Stretching zero-point energy of 3-fluoropropene

Consider the 8 bonds of 3-fluoropropene (SMILES C=CCF), with the dihedral F–C–C–C near 0°, leaving out all other motion: 1 is C–F (1.378 Å, a = 2.02 Å⁻¹); 2 is C–C (1.498 Å, a = 1.79 Å⁻¹); 3 is C–C (1.334 Å, a = 1.83 Å⁻¹); 4 and 5 are C–H (1.107 Å, a = 1.97 Å⁻¹); 6 is C–H (1.097 Å, a = 1.92 Å⁻¹); 7 is C–H (1.093 Å, a = 1.91 Å⁻¹); 8 is C–H (1.093 Å, a = 1.91 Å⁻¹). With Δrᵢ a bond's extension and aᵢ its Morse parameter, let xᵢ = aᵢΔrᵢ ∈ ℝ, pᵢ = −i∂/∂xᵢ and yᵢ = 1 − exp(−xᵢ). Wilson's kinetic matrix and B3LYP/def2-SVP force constants, rounded and without couplings under 0.4%, give symmetric matrices g and f. In cm⁻¹, H = p·gp + y·fy, with

p·gp = 9.35p₁² + 9p₂² + 9.41p₃² + 70.4(p₄² + p₅²) + 66.8p₆² + 66.1(p₇² + p₈²) − 3.8p₁p₂ − 3.6(p₁p₄ + p₁p₅) − 5.2p₂p₃ − 3.4(p₂p₄ + p₂p₅) − 4p₂p₆ − 5(p₃p₆ + p₃p₇) − 5.1p₃p₈ − 3.2p₄p₅ − 4.8p₇p₈,
y·fy = 36300y₁² + 38300y₂² + 75200y₃² + 32700(y₄² + y₅²) + 37300y₆² + 39000y₇² + 38900y₈² + 4600y₁y₂ + 3000(y₁y₄ + y₁y₅) + 330y₁y₇ + 4400y₂y₃ + 1700(y₂y₄ + y₂y₅) + 650y₂y₆ − 900y₂y₇ + 1200y₃y₆ + 1100y₃y₇ + 850y₃y₈ + 790y₄y₅.

Bound its lowest eigenvalue E. All claims are about this model, not about experiment.

Bounds, including any figure marked "at least", are rounded outwards (lower ones down, upper ones up); within lower bounds, ε and d·η/2 are rounded up, and the bonds' energies down. The percentages below come from the printed numbers.

Uncoupled, each bond would be a Morse oscillator with energy √(gᵢᵢfᵢᵢ) − gᵢᵢ/4, in all 580.247 + 584.862 + 838.856 + 2·1499.661 + 1561.793 + 1589.059 + 1586.999 = 9741.138. Since |2gᵢⱼpᵢpⱼ| ≤ ε(gᵢᵢpᵢ² + gⱼⱼpⱼ²) for ε = |gᵢⱼ|/√(gᵢᵢgⱼⱼ), and likewise for f, paying for the cross terms leaves the shares (0.65, 0.291, 0.413, 0.838, 0.838, 0.818, 0.862, 0.86) of the gᵢᵢ and (0.845, 0.826, 0.928, 0.918, 0.918, 0.979, 0.972, 0.992) of the fᵢᵢ. So E ≥ 430.24 + 287.18 + 519.8 + 2·1316.02 + 1398.91 + 1455.42 + 1466.87 = 8190.46, and with one quantum in bond 2 the next level is at least 8760.91.

Completing a square with any vector field F(x) gives p·gp ≥ div F − F·g⁻¹F. Take F = N(y − η) for a matrix N with diagonal d, so that div F = Σdᵢ(1 − yᵢ), and put η = f⁻¹d/2. What remains is a quadratic form, and

E ≥ tr N − d·η/2 whenever f − Nᵀg⁻¹N ⪰ 0.

For N = diag(481, 341.5, 550.4, 1446.1, 1446.1, 1455.6, 1503, 1500.7) that matrix has the pivots 9910, 22500, 36700, 2320, 1930, 2960, 3010, 9.59, and E ≥ 8724.4 − 76.73. The choice N = √(gf) makes the matrix vanish. Its trace is half the sum of the harmonic frequencies 1007.6, 1211.1, 1689.7, 3011.7, 3050.2, 3154.0, 3166.4, 3266.9, which before their rounding is at least 9778.82. It has d = (572.77, 565.53, 826.26, 1515.74, 1515.74, 1576.68, 1604.07, 1602.04) and η = (0.00557, 0.00583, 0.00489, 0.0225, 0.0225, 0.0210, 0.0205, 0.0205), whose unrounded values give d·η/2 ≤ 88.85.

From above, take the product of exp(−bᵢ(1 − mᵢ)xᵢ + bᵢyᵢ), with b = (62.31, 65.23, 89.4, 21.55, 21.55, 23.63, 24.29, 24.26) and means ⟨y⟩ = m = (0.00568, 0.0061, 0.00498, 0.0225, 0.0225, 0.021, 0.0206, 0.0206). Its energy is 4827.10 (kinetic) + 4827.32 (variances) + 89.34 (m·fm). Ritz's method multiplies it by polynomials in y. Each distance below is to the best opposite bound, 9689.97 or 9690.17, relative to the anharmonic correction 88.85.

method | bound | distance | time
N diagonal | ≥ 8647.67 | 1170% | 60 ms
N on bonds that meet (32 entries) | ≥ 9666.1 | 27% | 70 ms
N full (64 entries) | ≥ 9689.97 | 0.23% | 40 ms
degree 0 (1 function) | ≤ 9743.8 | 61% | 60 ms
degree 2 (45 functions) | ≤ 9692.4 | 2.7% | 60 ms
degree 4 (495 functions) | ≤ 9690.26 | 0.33% | 90 ms
degree 6 (3003 functions) | ≤ 9690.17 | 0.23% | 200 ms

Temple's inequality cannot start, since 8760.91 is 929 below the trial energy. So 9689.97 ≤ E ≤ 9690.17 for 3-fluoropropene, and the uncoupled value is too high by at least 50.

Forcing some entries of N to zero, and maximizing its trace again, shows what the 5 kinds of pair with the largest |NᵢⱼNⱼᵢ| are worth; the loss is the fall in the lower bound. Couplings are relative to the geometric mean of the diagonal, and the correlation of the y's is the Ritz state's.

pairs | bonds | in g | in f | correlation | loss
(2,3) | C–C, C–C | −0.283 | 0.041 | −0.166 | 170
(3,8) | C–C, C–H | −0.102 | 0.008 | −0.053 | 98
(3,7) | C–C, C–H | −0.100 | 0.010 | −0.054 | 92
(3,6) | C–C, C–H | −0.100 | 0.011 | −0.054 | 95
(1,2) | C–F, C–C | −0.207 | 0.062 | −0.139 | 87

For other masses, recalculate the full N, and the Ritz value at degree 6 with b and m adapted to the new g. A deuteron on bond 4 makes g₄₄ = 37.97 and 9292.40 ≤ E ≤ 9292.60. A deuteron on bond 6 makes g₆₆ = 35.99 and 9273.85 ≤ E ≤ 9274.06. A deuteron on bond 7 makes g₇₇ = 35.61 and 9267.98 ≤ E ≤ 9268.18. A deuteron on bond 8 makes g₈₈ = 35.61 and 9268.45 ≤ E ≤ 9268.65. In this model deuterium therefore prefers bond 7 (C–H), by at least 0.27 cm⁻¹.

Gaps and ratios use the printed bounds unless stated. Intermediate decimals and uncertified values are each rounded from full precision. The final lower bound is that of the full N, kept to eight decimals.